Blume–Capel model on the two-sublattice honeycomb lattice, with J₁, J₃, h and D

The infinite two-sublattice honeycomb lattice consists of the integer points (x, y) with x − y ≡ 1 (type A) or 2 (type B) mod 3, with metric R² = x² + xy + y². Each site has a spin S = 0 or ±1, and H = Σ J SᵢSⱼ + Σ D Sᵢ² − Σ h Sᵢ, counting each pair once, with couplings labelled by symmetry class.

class | R² | example | pairs per site
1 | 1 | (1,0) to (0,1), A–B | 3/2
3 | 4 | (1,0) to (−1,0), A–B | 3/2

Bound the ground-state energy per site, E₀, for (J₁, J₃, h, D) = (−4, 4, 5, 1), (5, −2, 2, 4), (4, −2, 5, 4) and (4, −1, 11, 3).

With spatial averages M = ⟨S⟩, Q = ⟨S²⟩ and C = ⟨SᵢSⱼ⟩, the energy per site is E = (3/2)J₁C₁ + (3/2)J₃C₃ − (1/2)hM_A − (1/2)hM_B + (1/2)DQ_A + (1/2)DQ_B. An inequality that holds in every state of a small cluster can be averaged over all the cluster's symmetry images. That makes it a linear constraint on these moments in any configuration, periodic or not. Below, a, b, c, … are the values on a cluster's sites, in order, and brackets give the classes of their pairs. Each step adds a constraint that the last optimum violates, and minimizes E again. The steps were picked from a wider search, with the final certificate known.

For (−4, 4, 5, 1), E = −(5/2)M_A − (5/2)M_B + (1/2)Q_A + (1/2)Q_B − 6C₁ + 6C₃. Term by term, E ≥ −17 at the moments (M_A, M_B, Q_A, Q_B, C₁, C₃) = (1, 1, 0, 0, 1, −1).
On the site a (1,0) [type A], the integer N = a has ⟨N⟩ = M_A and ⟨N²⟩ = Q_A, so N(N−1) ≥ 0 gives L₁ = −M_A + Q_A ≥ 0. It was −1 at the last optimum; now linear programming gives E ≥ −33/2 at (1, 1, 1, 0, 1, −1).
On (0,1) [type B], (a)(a−1) ≥ 0 gives L₂ = −M_B + Q_B ≥ 0. It was −1; now E ≥ −16 at (1, 1, 1, 1, 1, −1).
On (−1,0), (1,0) [types BA; in class 3], (a+b)(a+b−1) ≥ 0 gives L₃ = −M_A − M_B + Q_A + Q_B + 2C₃ ≥ 0. It was −2; now E ≥ −11 at (1, −1, 1, 1, 1, −1).
On the 4-site cluster a (1,0), b (0,1), c (2,1), d (0,2) [types ABAA; ab, bd in class 1; ac, ad, cd in a further class 2, with R² = 3; bc in 3], N = 2a−3b−c+2d has ⟨N⟩ = 3M_A − 3M_B and ⟨N²⟩ = 9Q_A + 9Q_B − 24C₁ + 6C₃, so N(N−1) ≥ 0 gives L₄ = −M_A + M_B + 3Q_A + 3Q_B − 8C₁ + 2C₃ ≥ 0. It was −6; now E ≥ −19/2 at (−1, 1, 1, 1, 3/4, −1).
On the sites of L₄, N = 2a−3b−c+2d has ⟨N⟩ = 3M_A − 3M_B and ⟨N²⟩ = 9Q_A + 9Q_B − 24C₁ + 6C₃, so N(N+1) ≥ 0 gives L₅ = M_A − M_B + 3Q_A + 3Q_B − 8C₁ + 2C₃ ≥ 0. It was −4; now E ≥ −17/2 at (1, 1, 1, 1, 3/4, 0).
On the sites of L₃, −a − b + ab ≥ −1 in all 3² states, so L₆ = 1 − M_A − M_B + C₃ ≥ 0. It was −1; now E ≥ −8 at (0, 0, 1, 1, 1/2, −1).
On a (1,0), b (2,0), c (0,1), d (1,2) [types ABBB; ab, ac in 1; bc, bd, cd in a further class 2′, with R² = 3; ad in 3], 2a² − 3ab − 3ac + 2ad + 2bc − bd − cd ≥ −2 in all 3⁴ states, so L₇ = 1 + Q_A − 3C₁ + C₃ ≥ 0. It was −1/2; now E ≥ −7 at (2/3, −2/3, 1, 1, 1/3, −1).
The certificate is E + 7 = (3/2)L₃ + L₆ + 2L₇ + 3(1 − Q_A) + (1 − Q_B), in which no term is negative. From above, a search of periodic cells suggests S = −1 where x − y ≡ 1, 2 mod 6; otherwise S = +1 (4-site cell). Per cell SᵢSⱼ sums to 2 over 6 and −6 over 6 pairs, and the moments are (0, 0, 1, 1, 1/3, −1), so E₀ = −7.
Relative to the ordering energy (a uniformly random configuration’s energy minus this one’s), 2/3 + 7 = 23/3, the gap went 130%, 124%, 117%, 52%, 33%, 20%, 13%, 0, and dropping one constraint reopens it to 2.9% (L₃), 13% (L₆) or 13% (L₇). The simpler choice of S = +1 everywhere has moments (1, 1, 1, 1, 1, 1), so the certificate's nonzero term is L₃ = 2, and it lies (3/2)·2 = 3 above the lower bound.

For (5, −2, 2, 4), E = −M_A − M_B + 2Q_A + 2Q_B + (15/2)C₁ − 3C₃. With L₁ to L₇, E ≥ −21/2 at (0, 0, 0, 0, −1, 1).
On (1,0), (0,1) [types AB; in class 1], (a+b)(a+b−1) ≥ 0 gives L₈ = −M_A − M_B + Q_A + Q_B + 2C₁ ≥ 0. It was −2; now E ≥ −17/2 at (−1, −1, 0, 0, −1, 1).
On the sites of L₈, (a+b)(a+b+1) ≥ 0 gives L₉ = M_A + M_B + Q_A + Q_B + 2C₁ ≥ 0. It was −4; now E ≥ −13/2 at (1, −1, 1, 1, −1, 1).
On the sites of L₇, 2a² + 3ab + 3ac − 2ad + 2bc − bd − cd ≥ −2 in all 3⁴ states, so L₁₀ = 1 + Q_A + 3C₁ − C₃ ≥ 0. It was −2; now E ≥ −23/6 at (1, −2/3, 1, 0, −1/3, 1).
On a (0,−1), b (1,0), c (−1,1), d (0,1), e (0,2) [types AAABA], add these lines, whose means follow the arrows:
  8d² → 8Q_B
  8(bd + cd) + 2de → 18C₁
  −6ad → −6C₃
  4bc + be + ce − 3(ab + ac) → 0, in class 2
Over 3⁵ states the least sum is −4, so L₁₁ = 2 + 4Q_B + 9C₁ − 3C₃ ≥ 0. It was −4; now E ≥ −17/6 at (1, 1/3, 1, 1, −1/3, 1).
On a (0,−1), b (1,−1), c (1,0), d (2,0), e (−1,1), f (0,1), g (2,1), k (0,2) [types ABABABAA], add:
  −4(e + k) − 6c → −14M_A
  −2(b + d) − 6f → −10M_B
  3(a² + e² + g² + k²) → 12Q_A
  6f² → 6Q_B
  10(ef + fk) + 6cf + 3(ab + dg) + 2(bc + cd) → 36C₁
  −3(be + dk) − 6(af + fg) → −18C₃
  4(ce + ck + ek) − 6(ae + gk) → 0, in class 2
  2bd − (bf + df) → 0, in class 2′
Over 3⁸ states the least sum is −12, so L₁₂ = 6 − 7M_A − 5M_B + 6Q_A + 3Q_B + 18C₁ − 9C₃ ≥ 0. It was −26/3; now E ≥ −9/4 at (−1/2, 1/4, 0, 1/4, 0, 1).
On a cluster of 7 sites, optimized weights (not listed), checked on all 3⁷ states, give L₁₃ = 9 − 6M_A − 10M_B + 24Q_A + 27Q_B + 84C₁ − 32C₃ ≥ 0. It was −63/4; now E ≥ −3/2 at (2/7, 2/7, 1, 1, −5/7, −1/7).
The certificate is E + 3/2 = (19/80)L₁₀ + (7/80)L₁₁ + (1/10)L₁₂ + (1/20)L₁₃ + (3/80)(1 − Q_A). Take S = −1 where x + y ≡ 0 mod 2; otherwise S = +1 (4-site cell). Per cell SᵢSⱼ sums to −2 over 6 and 6 over 6 pairs, and the moments are (0, 0, 1, 1, −1/3, 1), so E₀ = −3/2.
Relative to the ordering energy, 8/3 + 3/2 = 25/6, the gap went 216%, 168%, 120%, 56%, 32%, 18%, 0, and dropping one constraint reopens it to 1.7% (L₁₀), 2.4% (L₁₁), 13% (L₁₂) or 18% (L₁₃). The simpler choice of S = −1 on type A and S = +1 on type B has moments (−1, 1, 1, 1, −1, −1), so the certificate's nonzero terms are L₁₂ = 8 and L₁₃ = 4, and it lies (1/10)·8 + (1/20)·4 = 1 above the lower bound.

For (4, −2, 5, 4), E = −(5/2)M_A − (5/2)M_B + 2Q_A + 2Q_B + 6C₁ − 3C₃. With L₁ to L₁₃, E ≥ −13/6 at (1, 0, 1, 0, 0, 5/9).
On the sites of L₄, N = 2a+3b−c+2d has ⟨N⟩ = 3M_A + 3M_B and ⟨N²⟩ = 9Q_A + 9Q_B + 24C₁ − 6C₃, so (N−1)(N−2) ≥ 0 gives L₁₄ = 2 − 9M_A − 9M_B + 9Q_A + 9Q_B + 24C₁ − 6C₃ ≥ 0. It was −4/3, but (1, 0, 1, 0, 1/9, 7/9) still reaches −13/6.
On a (1,−1), b (−1,0), c (1,0), d (2,0), e (−1,1), f (0,1), g (0,2) [types BBABABA], add:
  −(e + g) − 4c → −6M_A
  −3(a + d) − 4f → −10M_B
  4c² → 4Q_A
  4a² + 3b² + d² + f² → 9Q_B
  8ac + 3(be + cf) + 2cd + ef + fg → 18C₁
  −3ae − 6bc → −9C₃
  cg + eg − 2ce → 0, in class 2
  2(ad + af + df) − 6ab → 0, in class 2′
Over 3⁷ states the least sum is −4, so L₁₅ = 4 − 6M_A − 10M_B + 4Q_A + 9Q_B + 18C₁ − 9C₃ ≥ 0. It was −3; now E ≥ −5/3 at (1, 3/5, 1, 1, 1/45, 3/5).
On the sites of L₈, −a − b + ab ≥ −1 in all 3² states, so L₁₆ = 1 − M_A − M_B + C₁ ≥ 0. It was −26/45, but (1, 5/31, 1, 59/93, 5/31, 1) still reaches −5/3.
On a cluster of 8 sites, optimized weights (not listed), checked on all 3⁸ states, give L₁₇ = 8 − 12M_A − 12M_B + 6Q_A + 13Q_B + 30C₁ − 15C₃ ≥ 0. It was −172/93, but (211/297, 145/297, 211/297, 85/99, 59/297, 1) still reaches −5/3.
On the rectangle a (0,−1), b (−1,0), c (1,0), d (0,1) [types ABAB; ab, cd in 1; ac in 2; bd in 2′; ad, bc in 3], N = a+b−c−d has ⟨N⟩ = 0 and ⟨N²⟩ = 2Q_A + 2Q_B + 4C₁ − 4C₃ − 2C₂ − 2C₂′, so N(N−1) ≥ 0 gives Q_A + Q_B + 2C₁ − 2C₃ − C₂ − C₂′ ≥ 0. On a (0,−1), b (1,0), c (2,0), d (−1,1), e (0,1) [types AABAB; bc, be, de in 1; ab, ad, bd in 2; ce in 2′; ae in 3; ac, cd in a further class 4, with R² = 7], N = b+c+d+2e−a has ⟨N⟩ = M_A + 3M_B and ⟨N²⟩ = 3Q_A + 5Q_B + 10C₁ − 4C₃ − 2C₂ + 4C₂′, so (N−1)(N−2) ≥ 0 gives 2 − 3M_A − 9M_B + 3Q_A + 5Q_B + 10C₁ − 4C₃ − 2C₂ + 4C₂′ ≥ 0. On a (1,−1), b (−1,0), c (1,0), d (0,1), e (0,2) [types BBABA; ac, cd, de in 1; ce in 2; ab, ad, bd in 2′; bc in 3; ae, be in 4], N = a−b+2c+d+e has ⟨N⟩ = 3M_A + M_B and ⟨N²⟩ = 5Q_A + 3Q_B + 10C₁ − 4C₃ + 4C₂ − 2C₂′, so (N−1)(N−2) ≥ 0 gives 2 − 9M_A − 3M_B + 5Q_A + 3Q_B + 10C₁ − 4C₃ + 4C₂ − 2C₂′ ≥ 0. Adding these three with weights 2, 1 and 1 cancels C₂ and C₂′ and leaves 4 − 12M_A − 12M_B + 10Q_A + 10Q_B + 24C₁ − 12C₃ ≥ 0, or L₁₈ = 2 − 6M_A − 6M_B + 5Q_A + 5Q_B + 12C₁ − 6C₃ ≥ 0. It was −26/27; now E ≥ −3/2 at (1/2, 1/2, 1, 1, 0, 1).
The certificate is E + 3/2 = (7/52)L₁₂ + (7/104)L₁₅ + (1/104)L₁₇ + (9/52)L₁₈. Take S = −1 at (1,0), (1,2); otherwise S = +1, with periods (2,2), (−2,4) (8-site 2×2 cell). Per cell SᵢSⱼ sums to 0 over 12 and 12 over 12 pairs, which matches the optimum, so E₀ = −3/2.
Relative to the ordering energy, 8/3 + 3/2 = 25/6, the gap went 16%, 16%, 4.0%, 4.0%, 4.0%, 0, and dropping one constraint reopens it to 4.7% (L₁₂), 3.9% (L₁₅), 0.51% (L₁₇) or 4.0% (L₁₈). The simpler choice of S = −1 where x + y ≡ 0 mod 2; otherwise S = +1 (4-site cell) has moments (0, 0, 1, 1, −1/3, 1), so the certificate's nonzero terms are L₁₅ = 2, L₁₇ = 2 and L₁₈ = 2, and it lies (7/104)·2 + (1/104)·2 + (9/52)·2 = 1/2 above the lower bound.

For (4, −1, 11, 3), E = −(11/2)M_A − (11/2)M_B + (3/2)Q_A + (3/2)Q_B + 6C₁ − (3/2)C₃. With L₁ to L₁₈, E ≥ −101/22 at (1, 5/11, 1, 5/11, 5/11, 1).
On the sites of L₃, a² − ab ≥ 0 in all 3² states, so L₁₉ = Q_B − C₃ ≥ 0. It was −6/11, but (5/11, 1, 5/11, 1, 5/11, 1) still reaches −101/22.
On the sites of L₃, b² − ab ≥ 0 in all 3² states, so L₂₀ = Q_A − C₃ ≥ 0. It was −6/11; now E ≥ −71/16 at (5/8, 5/8, 5/8, 5/8, 1/4, 5/8).
On (1,−3), (−2,0), (1,0) [types AAA; all pairs in a further class 5, with R² = 9], (a+b+c−1)(a+b+c−2) ≥ 0 gives 2 − 9M_A + 3Q_A + 6C₅ ≥ 0. On (0,1), (3,1), (0,4) [types BBB; all pairs in a further class 5′, with R² = 9], (a+b+c−1)(a+b+c−2) ≥ 0 gives 2 − 9M_B + 3Q_B + 6C₅′ ≥ 0. On a (0,−1), b (1,0), c (−1,1), d (0,1), e (0,2) [types AAABA; bd, cd, de in 1; ab, ac, bc, be, ce in 2; ad in 3; ae in 5], N = b+c+2d+e−a has ⟨N⟩ = 2M_A + 2M_B and ⟨N²⟩ = 4Q_A + 4Q_B + 12C₁ − 4C₃ + 2C₂ − 2C₅, so (N−2)(N−3) ≥ 0 gives 3 − 5M_A − 5M_B + 2Q_A + 2Q_B + 6C₁ − 2C₃ + C₂ − C₅ ≥ 0. On a (1,0), b (2,0), c (0,1), d (2,1), e (3,1), f (0,2) [types ABBABA; ab, ac, bd, cf, de in 1; ad, af, df in 2; bc, be in 2′; bf, cd in 3; ae, ef in 4; ce in 5′], N = a+2b−c+2d+e−f has ⟨N⟩ = 2M_A + 2M_B and ⟨N²⟩ = 6Q_A + 6Q_B + 16C₁ − 8C₃ − 2C₂ − 2C₅′, so (N−2)(N−3) ≥ 0 gives 3 − 5M_A − 5M_B + 3Q_A + 3Q_B + 8C₁ − 4C₃ − C₂ − C₅′ ≥ 0. Adding these four with weights 1, 1, 6 and 6 cancels C₂, C₅ and C₅′ and leaves L₂₁ = 40 − 69M_A − 69M_B + 33Q_A + 33Q_B + 84C₁ − 36C₃ ≥ 0. It was −13/2; now E ≥ −25/6 at (8/9, 1/9, 8/9, 1/9, 0, 1/9).
The certificate is E + 25/6 = (1/8)L₁ + (1/8)L₂ + (5/2)L₁₆ + (1/24)L₂₁. Take S = 0 at (0,−1), (1,0), (5,0), (−1,1), (1,2), (0,4); otherwise S = +1, with periods (3,3), (−3,6) (18-site 3×3 cell). Per cell SᵢSⱼ sums to 9 over 27 and 15 over 27 pairs, and the moments are (2/3, 2/3, 2/3, 2/3, 1/3, 5/9), so E₀ = −25/6.
Relative to the ordering energy, 2 + 25/6 = 37/6, the gap went 6.9%, 6.9%, 4.4%, 0, and dropping one constraint reopens it to 0.68% (L₁), 0.68% (L₂), 16% (L₁₆) or 4.4% (L₂₁). The simpler choice of S = 0 at (1,0), (1,2); otherwise S = +1, with periods (2,2), (−2,4) (8-site 2×2 cell) has moments (3/4, 3/4, 3/4, 3/4, 1/2, 3/4), so the certificate's nonzero term is L₂₁ = 1, and it lies (1/24)·1 = 1/24 above the lower bound.

The searches whose results were kept took 2 s.